Weighted cluster bounds for the spinless model with two repulsions on the tetragonal lattice at n = 1/2

Spinless fermions move on an infinite three-dimensional lattice. The bond vectors, in the lattice basis, are of four types:
  α (in the layers): (1,0,0), (0,1,0), with t = 1, V = 4
  β (between layers): (0,0,1), with t = 0.8, V = 3.2
  γ (farther pairs): (1,1,0), (1,−1,0), with t = 0, V = 3
  δ (farther pairs): (1,0,1), (1,0,−1), (0,1,1), (0,1,−1), with t = 0, V = 3
Each site has 18 bonds.

  H = Σ_bonds [−t T_ij + V q_i q_j],

with T_ij = c†_i c_j + h.c. and q_i = n_i − ½. There are n = 1/2 fermions per site, and e is the ground-state energy per site. How well do clusters of 2 to 14 sites bound e from below?

Bounds are rounded outwards (lower ones down, upper ones up), and a tiny safety margin can shift even round values. Unless stated otherwise, gaps and percentages come from the printed numbers.

Single bonds. First write H as a sum of two-site operators h.
  α, 2 per cell: h = −T_12 + 4 q_1 q_2. With N = 0 to 2 fermions the lowest levels are 1, −2 and 1.
  β, 1 per cell: h = −0.8 T_12 + 3.2 q_1 q_2. The levels are 0.8, −1.6 and 0.8.
  γ, 2 per cell: h = 3 q_1 q_2. The levels are 0.75, −0.75 and 0.75.
  δ, 4 per cell: the same h as γ.
The minima add, so e ≥ 2 × (−2) − 1.6 + 2 × (−0.75) + 4 × (−0.75) = −10.1000.

Upper bounds come from trial states. Uncorrelated sites, filled at random, have energy 0. A Hartree–Fock state in a doubled cell (densities that differ by up to 0.98 on equivalent sites) gives e ≤ −2.8114. Separate rods holding 1/2 of the bonds, in matrix-product states of bond dimension 50, give e ≤ −1.6576. A gap is the distance from a lower bound to −2.8114, relative to the energy 2.8114 gained over the uncorrelated sites.

Anderson's clusters. Averaging a ground state over the lattice's symmetries keeps its energy and gives equivalent terms equal means. So if a cluster operator h has the same total coefficient, for each type of term, as one cell of H, then e = ⟨h⟩, which is at least the lowest level λ of h over all sectors of particle number. Particle–hole symmetry makes a chemical potential unnecessary. A cluster's means refer to the lowest state of h, or to a mixture if there are several. Several clusters (I, II, …) may share h, and then their λ add. In equal sharing, each of them counts once for every symmetric copy that it has per cell. The table gives the lower bound on e when each total is shared equally, and when the shares are optimized. Sites are named by position, so 100 is the site at (1,0,0).
row | sites | shape | bonds | largest sector | equal weights | optimized | gap | seconds
(a) | 000 001 010; 000 010 100 | triangle; triangle | 1α 1β 1δ; 2α 1γ | 3 | −5.1941 | −5.0784 | 81% | <0.1
(b) | 000 001 010 100 | complete graph | 2α 1β 1γ 2δ | 6 | −4.0929 | −4.0929 | 46% | <0.1
(c) | 000 001 010 100 110 | seven triangles | 4α 1β 2γ 2δ | 10 | −4.1282 | −3.3758 | 20% | <0.1
(d) | 000 001 010 011 100 110 | twelve triangles | 5α 2β 2γ 4δ | 20 | −3.4475 | −3.1636 | 13% | <0.1
(e) | 000 001 002 011 101 111 | ten triangles | 4α 2β 2γ 4δ | 20 | −4.0867 | −3.2801 | 17% | <0.1
(f) | 000 001 010 011 100 101 110 | 20 triangles | 6α 3β 3γ 6δ | 35 | −3.0850 | −3.0286 | 7.7% | 0.1
(g) | 000 001 010 011 100 101 110 111 | 32 triangles | 8α 4β 4γ 8δ | 70 | −3.0197 | −3.0197 | 7.4% | <0.1
(h) | 000 001 010 011 020 100 101 110 111 | 35 triangles | 9α 4β 5γ 9δ | 126 | −2.9977 | −2.9078 | 3.4% | 1
(i) | 001 010 011 012 021 101 110 111 121 | 25 triangles | 8α 3β 4γ 9δ | 126 | −3.6131 | −2.9612 | 5.3% | 0.6
(j) | 000 001 010 011 020 100 101 110 111 120 | 40 triangles | 11α 4β 6γ 10δ | 252 | −3.0132 | −2.8900 | 2.8% | 1
(k) | 001 010 011 012 021 101 110 111 112 121 | 32 triangles | 9α 4β 4γ 12δ | 252 | −3.7735 | −2.9462 | 4.8% | 0.5
(l) | 000 001 010 011 020 021 100 101 110 111 120 121 | 60 triangles | 14α 6β 8γ 14δ | 924 | −2.9284 | −2.8712 | 2.1% | 1
(m) | 010 011 020 100 101 110 111 120 121 210 211 220 | 48 triangles | 12α 5β 10γ 12δ | 924 | −3.1471 | −2.8311 | 0.70% | 4
(n) | 010 011 020 021 100 101 110 111 120 121 200 201 210 211 | 72 triangles | 16α 7β 12γ 16δ | 3432 | −2.9261 | −2.8293 | 0.64% | 6
(o) | 001 010 011 012 021 100 101 102 110 111 112 121 201 211 | 63 triangles | 14α 6β 9γ 20δ | 3432 | −3.0130 | −2.8393 | 0.99% | 8
With equal weights (c), (i), (j), (k), (m) and (o) each lose to some smaller cluster. Optimized, (h) with 9 sites beats every equal-weight row. At equal size, optimized (m) beats (l) despite having fewer bonds.

Number the sites as listed, from 1. Row (a) has bonds α 13, β 12, δ 23 in I and α 12 13, γ 23 in II. Its optimized weights round to
  h on I = −1.23 T_13 − 0.8 T_12 + 2.85 q_1 q_3 + 3.2 q_1 q_2 + 12 q_2 q_3.
  h on II = −0.77(T_12 + T_13)/2 + 5.15(q_1 q_2 + q_1 q_3)/2 + 6 q_2 q_3.
With 0, 1, 2, … fermions the lowest levels are about 4.51, −3.420, −3.420, 4.51 on I; 2.79, −1.658, −1.658, 2.79 on II. The proved minima give e ≥ −3.4199 − 1.6585 = −5.0784.

Row (c) has bonds α 13 14 35 45, β 12, γ 15 34, δ 23 24. Its optimized weights round to
  h = −0.74(T_13 + T_14)/2 − 1.26(T_35 + T_45)/2 − 0.8 T_12 + 6.42(q_1 q_3 + q_1 q_4)/2 + 1.58(q_3 q_5 + q_4 q_5)/2 + 3.2 q_1 q_2 + 1.5 q_1 q_5 + 4.5 q_3 q_4 + 12(q_2 q_3 + q_2 q_4)/2.
The levels are about 7.30, −0.64, −3.376, −3.376, −0.64, 7.30. The proved minimum gives e ≥ −3.3761. A separate certificate, not shown, has less rounded coefficients, and its own minimum over all particle numbers gives −3.3758.

Row (d) has bonds α 13 15 24 36 56, β 12 34, γ 16 35, δ 14 23 25 46. Its optimized weights round to
  h = −0.38 T_13 − 0.71(T_15 + T_36)/2 − 0.64 T_24 − 0.27 T_56 − 0.8(T_12 + T_34)/2 + 3.74 q_1 q_3 + 4.03(q_1 q_5 + q_3 q_6)/2 − 0.95 q_2 q_4 + 1.18 q_5 q_6 + 3.2(q_1 q_2 + q_3 q_4)/2 + 6(q_1 q_6 + q_3 q_5)/2 + 7.27(q_1 q_4 + q_2 q_3)/2 + 4.73(q_2 q_5 + q_4 q_6)/2.
The levels are about 7.30, −0.16, −3.167, −3.165, −3.167, −0.16, 7.30. The proved minimum gives e ≥ −3.1668. A separate certificate with less rounded coefficients gives −3.1636.

Row (f) has bonds α 13 15 24 26 37 57, β 12 34 56, γ 17 35 46, δ 14 16 23 25 47 67. In its certificate, h is the sum over rows of the coefficient times the average of the operators.
operators | equal share | mean at equal shares (uncertified) | optimized coefficient, rounded
T_ij on α bonds, total −2:
  T_13, T_15 | 1/3 | 0.40 | −0.8
  T_24, T_26 | 1/3 | 0.35 | −0.27
  T_37, T_57 | 1/3 | 0.34 | −0.93
T_ij on β bonds, total −0.8:
  T_12 | 1/3 | 0.02 | −0.21
  T_34, T_56 | 2/3 | 0.01 | −0.59
q_i q_j on α bonds, total 8:
  q_1 q_3, q_1 q_5 | 1/3 | −0.20 | 3.14
  q_2 q_4, q_2 q_6 | 1/3 | −0.22 | 0.61
  q_3 q_7, q_5 q_7 | 1/3 | −0.20 | 4.25
q_i q_j on β bonds, total 3.2:
  q_1 q_2 | 1/3 | 0.17 | 1.25
  q_3 q_4, q_5 q_6 | 2/3 | 0.18 | 1.95
q_i q_j on γ bonds, total 6:
  q_1 q_7 | 1/3 | 0.15 | 2.07
  q_3 q_5 | 1/3 | 0.15 | 1.12
  q_4 q_6 | 1/3 | 0.20 | 2.81
q_i q_j on δ bonds, total 12:
  q_1 q_4, q_1 q_6 | 1/3 | −0.18 | 4.38
  q_2 q_3, q_2 q_5 | 1/3 | −0.18 | 3.19
  q_4 q_7, q_6 q_7 | 1/3 | −0.20 | 4.43
The levels are about 7.30, 1.52, −1.89, −3.030, −3.030, −1.89, 1.52, 7.30. The proved minimum gives e ≥ −3.0301. A separate certificate with less rounded coefficients gives −3.0286. Equal weights let ⟨T_13⟩ exceed ⟨T_37⟩ by 0.06, and the optimum brings both to about 0.32.

Reweighting (f) gains 0.0564, or 21% of its gap at equal weights. By the unrounded bounds of separate runs, reweighting only q_i q_j gives 89% of that gain and only T_ij gives 3%.

The gap 0.2172 of (f) splits among the terms of H by the difference of their uncertified means:
term | coefficient per site | mean in the bound | in the best trial state | part of the gap
T_ij on α bonds | −2 | 0.32102 | 0.10964 | 0.423
T_ij on β bonds | −0.8 | 0.02902 | 0.00000 | 0.023
q_i q_j on α bonds | 8 | −0.20404 | −0.24077 | −0.294
q_i q_j on β bonds | 3.2 | 0.16355 | 0.23777 | 0.238
q_i q_j on γ bonds | 6 | 0.16032 | 0.23773 | 0.464
q_i q_j on δ bonds | 12 | −0.18468 | −0.23777 | −0.637

Result: −2.8293 ≤ e ≤ −2.8114, a gap of 0.64%. The lower bound comes from row (n), by a separate certificate that is not shown.